Metropolis dynamics of binary sequences without 101 or 1111

Each site of an infinite chain holds 0 or 1. There may be no string 101 and no string 1111. A configuration's weight has a factor 1/2 for each 1. Each site flips at the rate min(1, new weight/old weight). Bound the generator's gap Δ in equilibrium.

All bounds are rounded outwards (lower ones down, upper ones up). The percentage width comes from the printed bounds, as does the percentage after “at least”, which is rounded down.

Minus the generator is H = Σhᵢ, where hᵢ flips site i (the dot), and is a projector times the sum g of its two rates:
context | 0 → 1 | 1 → 0 | g
000·000 000·001 000·100 000·110 001·000 001·001 011·000 011·001 100·000 100·001 100·100 100·110 | 1/2 | 1 | 3/2
Elsewhere its value is forced.
The moves connect all fillings of 3 or more sites, so only constants are invariant.

On 2 free sites (in parentheses) between fixed ones, the nonzero blocks of H are
000(00,01,10,11)000 (and 3 more with this spectrum): [[2,−1,−1,0], [−2,3,0,−1], [−2,0,3,−1], [0,−2,−2,4]]/2, eigenvalues 0, 3/2 (×2), 3
000(00,10)010 (and 19 more with this spectrum): [[1,−1], [−2,2]]/2, eigenvalues 0, 3/2
000(00,01,11)100 (and 3 more with this spectrum): [[1,−1,0], [−2,3,−1], [0,−2,2]]/2, characteristic polynomial x(4x² − 12x + 7), eigenvalues 0, (3 − √2)/2, (3 + √2)/2

On 3 free sites, the slowest blocks of H are
000(000,001,010,011,100,110,111)000 (and 3 more with this spectrum): [[3,−1,−1,0,−1,0,0], [−2,3,0,−1,0,0,0], [−2,0,4,−1,0,−1,0], [0,−2,−2,5,0,0,−1], [−2,0,0,0,3,−1,0], [0,0,−2,0,−2,5,−1], [0,0,0,−2,0,−2,4]]/2, characteristic polynomial x(2x − 5)(4x² − 16x + 13)(4x³ − 28x² + 57x − 35), eigenvalues 0, (4 − √3)/2, 1.20, 1.84, 5/2, …
000(000,001,011,100)100 (and 3 more with this spectrum): [[2,−1,0,−1], [−2,3,−1,0], [0,−2,2,0], [−2,0,0,2]]/2, characteristic polynomial x(2x − 3)(2x² − 6x + 3), eigenvalues 0, (3 − √3)/2, 3/2, (3 + √3)/2
000(000,001,100)110 (and 7 more with this spectrum): [[2,−1,−1], [−2,2,0], [−2,0,2]]/2, eigenvalues 0, 1, 2
001(000,100,110)010 (and 3 more with this spectrum): [[1,−1,0], [−2,3,−1], [0,−2,2]]/2, characteristic polynomial x(4x² − 12x + 7), eigenvalues 0, (3 − √2)/2, (3 + √2)/2

A short certificate, checked exactly, is M = 0.28{h₁,h₂} + 0.45{h₂,h₃} + 0.27{h₃,h₄} + 0.5{h₁,h₃} + 0.5{h₂,h₄} + {h₁,h₄} + ΣᵢΣ_P aᵢ(P) g(P) Pᵢ ≥ 0, where h = Σg(P) P, with one projector P for each context:
context | g | a₁, a₂, a₃, a₄ | g − Σa
000·000 | 3/2 | 0.34, 0.15, 0.15, 0.34 | 0.52
000·001 | 3/2 | 0.25, 0.27, 0.16, 0.3 | 0.52
000·100 | 3/2 | −0.17, 0.11, 0.7, 0.34 | 0.52
000·110 | 3/2 | 0.4, 0.07, 0.3, 0.21 | 0.52
001·000 | 3/2 | 0.34, 0.7, 0.11, −0.17 | 0.52
001·001 | 3/2 | 0.45, 0.4, 0.1, 0.03 | 0.52
011·000 | 3/2 | 0.2, 0.3, 0.1, 0.38 | 0.52
011·001 | 3/2 | 0.22, 0.25, 0.1, 0.41 | 0.52
100·000 | 3/2 | 0.29, 0.16, 0.27, 0.26 | 0.52
100·001 | 3/2 | 0.2, 0.3, 0.32, 0.16 | 0.52
100·100 | 3/2 | 0, 0.1, 0.4, 0.48 | 0.52
100·110 | 3/2 | 0.4, 0.1, 0.25, 0.23 | 0.52
The anticommutators have total weight 1 at each distance up to 3, as in H², and farther terms commute and have products ≥ 0. So the translates of M add up to at most H² − 0.52H, and Δ ≥ 0.52.

The transfer matrix on 000, 001, 010, 011, 100, 110, 111 is [[2,1,0,0,0,0,0], [0,0,2,1,0,0,0], [0,0,0,0,2,0,0], [0,0,0,0,0,2,1], [2,1,0,0,0,0,0], [0,0,0,0,2,0,0], [0,0,0,0,0,2,0]]/2. From x²(8x⁵ − 8x⁴ − 4x² − 2x − 1) = 0 its top eigenvalue is 1.387, with left vector (1, 0.5000, 0.3604, 0.1802, 0.3872, 0.1767, 0.06496) and right (1, 0.7744, 0.7209, 0.7069, 1, 0.7209, 0.5196). Unrounded, these give P(0000) = 0.310, P(0001) = 0.120, P(0010) = 0.112, P(0011) = 0.0548, P(0100) = 0.112, P(0110) = 0.0403, P(0111) = 0.0145, P(1000) = 0.120, P(1001) = 0.0465, P(1100) = 0.0548, P(1110) = 0.0145, which add up to 1 before rounding.

Upper bounds. A test function Σₓe^(ikx)uₓ gives Δ ≤ f/S, its Dirichlet form over its variance, per site. Below, [w] is 1 where the string w occurs and 0 elsewhere. For u = [0] at k = π/2, f sums probability × rate × |change|² over one direction of each move that contributes: 0(1→0) 0.1667 × 1 × 1; 1(1→0)0 0.05485 × 1 × 1. S is the Fourier sum of the covariances at all distances, and both come from unrounded values. The best few distinct bounds from each length of string, with k the best multiple of π/2 or π/3 for each u:
u | mean | covariance at distance 0, 1, … | k | S | f | Δ ≤
[0] | 0.764 | 0.180, 0.0136, −0.0412 | π/2 | 0.28305 | 0.22155 | 0.783
[00] | 0.597 | 0.241, 0.0738, −0.0463 | π/2 | 0.3460 | 0.3334 | 0.964
[01] | 0.167 | 0.139, −0.0278, −0.0278 | π/2 | 0.210 | 0.222 | 1.06
[000] | 0.431 | 0.245, 0.125, 0.0384 | π/3 | 0.401 | 0.557 | 1.39
[001] | 0.167 | 0.139, −0.0278, −0.0278 | π/2 | 0.210 | 0.222 | 1.06
[0010] | 0.112 | 0.0993, −0.0125, −0.0125, 0.00844 | 2π/3 | 0.138 | 0.192 | 1.40
Optimizing u on 4, 5, 6, 7, 9 sites (4, 7, 13, 22, 60 parameters, 0.1 s) gives Δ ≤ 0.714, 0.7065, 0.7045, 0.7044, 0.7044 at k = 11π/24.

Lower bounds. Let εₘ be the least nonzero level of m consecutive terms with the worst fixed boundary. Terms more than 3 apart commute, so their products are ≥ 0, and ‖h‖ ≤ 3/2. Squaring the block and adding its translates, as Knabe did, then gives Δ ≥ (mεₘ − 3² × 3/2)/(m − 3), which no length below makes positive. More flexibly, a semidefinite program makes Σᵢⱼhᵢhⱼ/(m − |i − j|) − γΣhᵢ/m + Y⊗1 − 1⊗Y ≥ 0 on the block, where Y acts on the excited states of m − 1 terms, within each class of strings that they connect. Over all translates Y cancels and only distant products are missing, so H² ≥ γH and Δ ≥ γ.
m | largest matrix | εₘ ≥ | that boundary | unknowns in Y | γ | seconds
4 | 11 | 0.6339 | 001…010 | 208 | 0.599 | 0.3
5 | 18 | 0.6247 | 001…100 | 669 | 0.686 | 0.5
6 | 31 | 0.5735 | 001…100 | 2027 | 0.7004 | 3
7 | 53 | 0.6362 | 000…100 | – | not run | 0.03
8 | 89 | 0.6126 | 001…100 | – | not run | 0.04
9 | 149 | 0.6309 | 001…100 | – | not run | 0.1

What mattered at m = 5. Each version of that inequality is limited by a worst block state (uncertified), whose products at distance 0, 1, … add up to about the best γ, in units of its energy. With Y = 0 it has 25, 9, 32, 9, 25% of its energy on successive terms, whereas Y forces equal shares.
version | % of its energy in the leading contexts | products by distance | γ
Y = 0 | 100·001: 33, 000·100: 23, 001·000: 23, 000·110: 7, the rest: 14 | 1.500, −0.505, −0.766, 0.020, 0.031 | 0.280
no products beyond distance 3 | 000·000: 23, 000·100: 12, 001·000: 12, 000·001: 9, the rest: 44 | 1.500, −0.208, −0.583, −0.095 | 0.614
full | 000·000: 22, 000·100: 12, 001·000: 12, 000·001: 9, the rest: 45 | 1.500, −0.227, −0.510, −0.093, 0.017 | 0.686

So 0.7004 ≤ Δ ≤ 0.7044, a width of 0.57% of the upper bound. The level ε₉ ≤ 0.6310, with 18, 17, 7, 8, <1, 8, 7, 17, 18% of its energy on successive terms, lies at least 9.9% below Δ: the ends put it inside the bulk gap.